A correlation in the three-state Potts antiferromagnet in a field on the diamond lattice

The infinite diamond lattice has sites A and B in each cell (x,y,z). The bonds are A–B, A–B(−1,0,0), A–B(0,−1,0), A–B(0,0,−1) and their translates, where a bare letter means cell 0. Each site has a colour a, b or c. δᵢⱼ is 1 for equal colours, uᵢ is 1 for colour a, and both are otherwise 0. The Boltzmann weight has a factor (3/5)^δᵢⱼ for each bond and (3/4)^uᵢ for each site. Bound ⟨δᵢⱼ⟩ on sites A and B(−1,0,0), averaged over the lattice's symmetries, in any periodic Gibbs state.

Bounds are rounded outwards (lower ones down, upper ones up), and the gaps between them come from the printed numbers.

Averaging over lattice symmetries and exchanging b and c keeps a state Gibbs. In a Gibbs state any finite set of free sites has Boltzmann probabilities given its boundary (the Dobrushin–Lanford–Ruelle equations), but the boundary's distribution is unknown. So any quantity's average lies between its least and greatest conditional mean, and terms that average to zero by symmetry may be added to it first. The tables give these conditional means, with one boundary state for each distinct row of means, and in each ⟨X⟩ is the wanted average.

Let site 0 = A be free, with the boundary 1 = B, 2 = B(−1,0,0), 3 = B(0,−1,0), 4 = B(0,0,−1). Take X = (δ₀₁ + δ₀₂ + δ₀₃ + δ₀₄)/4, Y = u₀ and V = (u₁ + u₂ + u₃ + u₄)/4. By symmetry ⟨Y⟩ = ⟨V⟩.
boundary | odds a:b:c | X | Y | V | X − (1/49)(Y − V) | X − (1/20)(Y − V)
aaaa | 243:2500:2500 | 0.0463 | 0.0463 | 1 | 0.066 | 0.094
aaab | 81:300:500 | 0.1541 | 81/881 | 3/4 | 0.168 | 0.187
aabb | 27:36:100 | 63/326 | 27/163 | 1/2 | 0.200 | 0.210
aabc | 9:20:20 | 29/98 | 9/49 | 1/2 | 0.302 | 611/1960
abbb | 225:108:500 | 0.1648 | 225/833 | 1/4 | 0.164 | 0.164
abbc | 15:12:20 | 59/188 | 15/47 | 1/4 | 0.312 | 0.310
bbbb | 1875:324:2500 | 0.06895 | 0.39902 | 0 | 0.0608 | 0.049
bbbc | 125:36:100 | 52/261 | 125/261 | 0 | 0.189 | 0.175
bbcc | 25:12:12 | 12/49 | 25/49 | 0 | 0.234 | 0.219
X − (1/49)(Y − V) is least at bbbb, so ⟨X⟩ ≥ 0.0608. X − (1/20)(Y − V) is greatest at aabc, so ⟨X⟩ ≤ 611/1960.

Let sites 0 = B(−1,0,0) and 1 = A be free, with the boundary 2 = A(−1,0,0), 3 = A(−1,1,0), 4 = A(−1,0,1), 5 = B, 6 = B(0,−1,0), 7 = B(0,0,−1). Take X = δ₀₁, Y = (δ₀₂ + δ₀₃ + δ₀₄ + δ₁₅ + δ₁₆ + δ₁₇)/6, V = (δ₀₅ + δ₀₆ + δ₀₇ + δ₁₂ + δ₁₃ + δ₁₄)/6 and W = (δ₂₃ + δ₂₄ + δ₃₄ + δ₅₆ + δ₅₇ + δ₆₇)/6. By symmetry ⟨X⟩ = ⟨Y⟩ and ⟨V⟩ = ⟨W⟩.
boundary | X | Y | V | W | X + (1/2)(X − Y) | X − (15/26)(X − Y) − (1/13)(V − W)
aaaaaa | 0.3147 | 0.0879 | 0.0879 | 1 | 0.428 | 0.254
aaaaab | 0.291 | 0.150 | 0.192 | 2/3 | 0.362 | 0.246
aaaabb | 0.257 | 0.150 | 0.321 | 2/3 | 0.311 | 0.222
aaaabc | 0.250 | 0.206 | 0.321 | 1/2 | 0.272 | 0.238
aaabbb | 0.216 | 0.088 | 0.465 | 1 | 0.280 | 0.183
aaabbc | 0.1988 | 0.1537 | 0.4759 | 2/3 | 0.221 | 0.187
aabaab | 0.294 | 0.220 | 0.220 | 1/3 | 0.331 | 0.260
aabaac | 0.2556 | 0.2046 | 0.2880 | 1/3 | 0.281 | 0.230
aababb | 0.2816 | 0.2250 | 0.2697 | 1/3 | 0.310 | 0.254
aababc | 0.2446 | 0.2697 | 0.3277 | 1/6 | 0.232 | 0.247
aabacc | 0.220 | 0.202 | 0.395 | 1/3 | 0.229 | 0.205
aabbbb | 0.254 | 0.163 | 0.338 | 2/3 | 0.300 | 0.227
aabbbc | 0.2190 | 0.2244 | 0.3930 | 1/3 | 0.216 | 0.218
aabbcc | 0.1957 | 0.2168 | 0.4499 | 1/3 | 0.185 | 0.199
aabccc | 0.1869 | 0.1423 | 0.5053 | 2/3 | 0.209 | 0.174
abbabb | 0.2914 | 0.2349 | 0.2349 | 1/3 | 0.320 | 0.266
abbabc | 0.237 | 0.275 | 0.343 | 1/6 | 0.218 | 0.245
abbacc | 0.190 | 0.201 | 0.466 | 1/3 | 0.185 | 0.186
abbbbb | 0.2838 | 0.1773 | 0.2212 | 2/3 | 0.337 | 0.257
abbbbc | 0.240 | 0.238 | 0.314 | 1/3 | 0.241 | 0.240
abbbcc | 0.2008 | 0.2264 | 0.4202 | 1/3 | 0.188 | 0.209
abbccc | 0.17165 | 0.14568 | 0.53205 | 2/3 | 0.1846 | 0.167
abcabc | 123/523 | 1/3 | 1/3 | 0 | 0.186 | 0.266
abcbbb | 0.2273 | 0.2207 | 0.3668 | 1/2 | 0.231 | 0.234
abcbbc | 0.223 | 0.293 | 0.354 | 1/6 | 0.188 | 0.249
bbbbbb | 0.29970 | 0.12603 | 0.12603 | 1 | 0.387 | 0.26673
bbbbbc | 0.2597 | 0.1924 | 0.2429 | 2/3 | 0.293 | 0.253
bbbbcc | 0.2146 | 0.1818 | 0.3872 | 2/3 | 0.231 | 0.217
bbbccc | 0.1721 | 0.0976 | 0.5421 | 1 | 0.209 | 0.164
bbcbbc | 0.252 | 0.268 | 0.268 | 1/3 | 0.244 | 0.266
bbcbcc | 0.236 | 0.264 | 0.318 | 1/3 | 0.222 | 0.253
X + (1/2)(X − Y) is least at abbccc, so ⟨X⟩ ≥ 0.1846. X − (15/26)(X − Y) − (1/13)(V − W) is greatest at bbbbbb, so ⟨X⟩ ≤ 0.2668.

Using every such identity gives a linear program for the boundary states' probabilities. Each row below adds one set of free sites, which replaces any that it contains. Gaps are relative to |⟨δᵢⱼ⟩ − 1/3|, the distance from random states, which is 0.105 at the last row's midpoint.
region added | unknowns | ⟨δᵢⱼ⟩ ≥ | ⟨δᵢⱼ⟩ ≤ | gap | time
each single site | 9 | 0.062 | 0.311 | 237% | 0.01 s
B(−1,0,0), A | 52 | 0.192 | 0.266 | 70% | 0.02 s
B(0,−1,0), A(1,−1,0), A | 908 | 0.213 | 0.244 | 30% | 1 s

In row 2, the range is [0.171, 0.315] from one region and its own symmetries alone, [0.182, 0.305] with identities between single sites and [0.190, 0.266] with those between pairs. The largest shifts, in total variation, that each neighbour alone can cause in a site's distribution sum to as much as 4×200/881 ≈ 0.908, so Dobrushin's criterion proves the Gibbs state unique. With the weight (3/5)^(δᵢⱼ) changed to w^(δᵢⱼ), row 2 gives [0.034, 0.222] at w = 1/4, [0.090, 0.239] at w = 2/5, [0.260, 0.289] at w = 3/4 and [0.291, 0.304] at w = 5/6.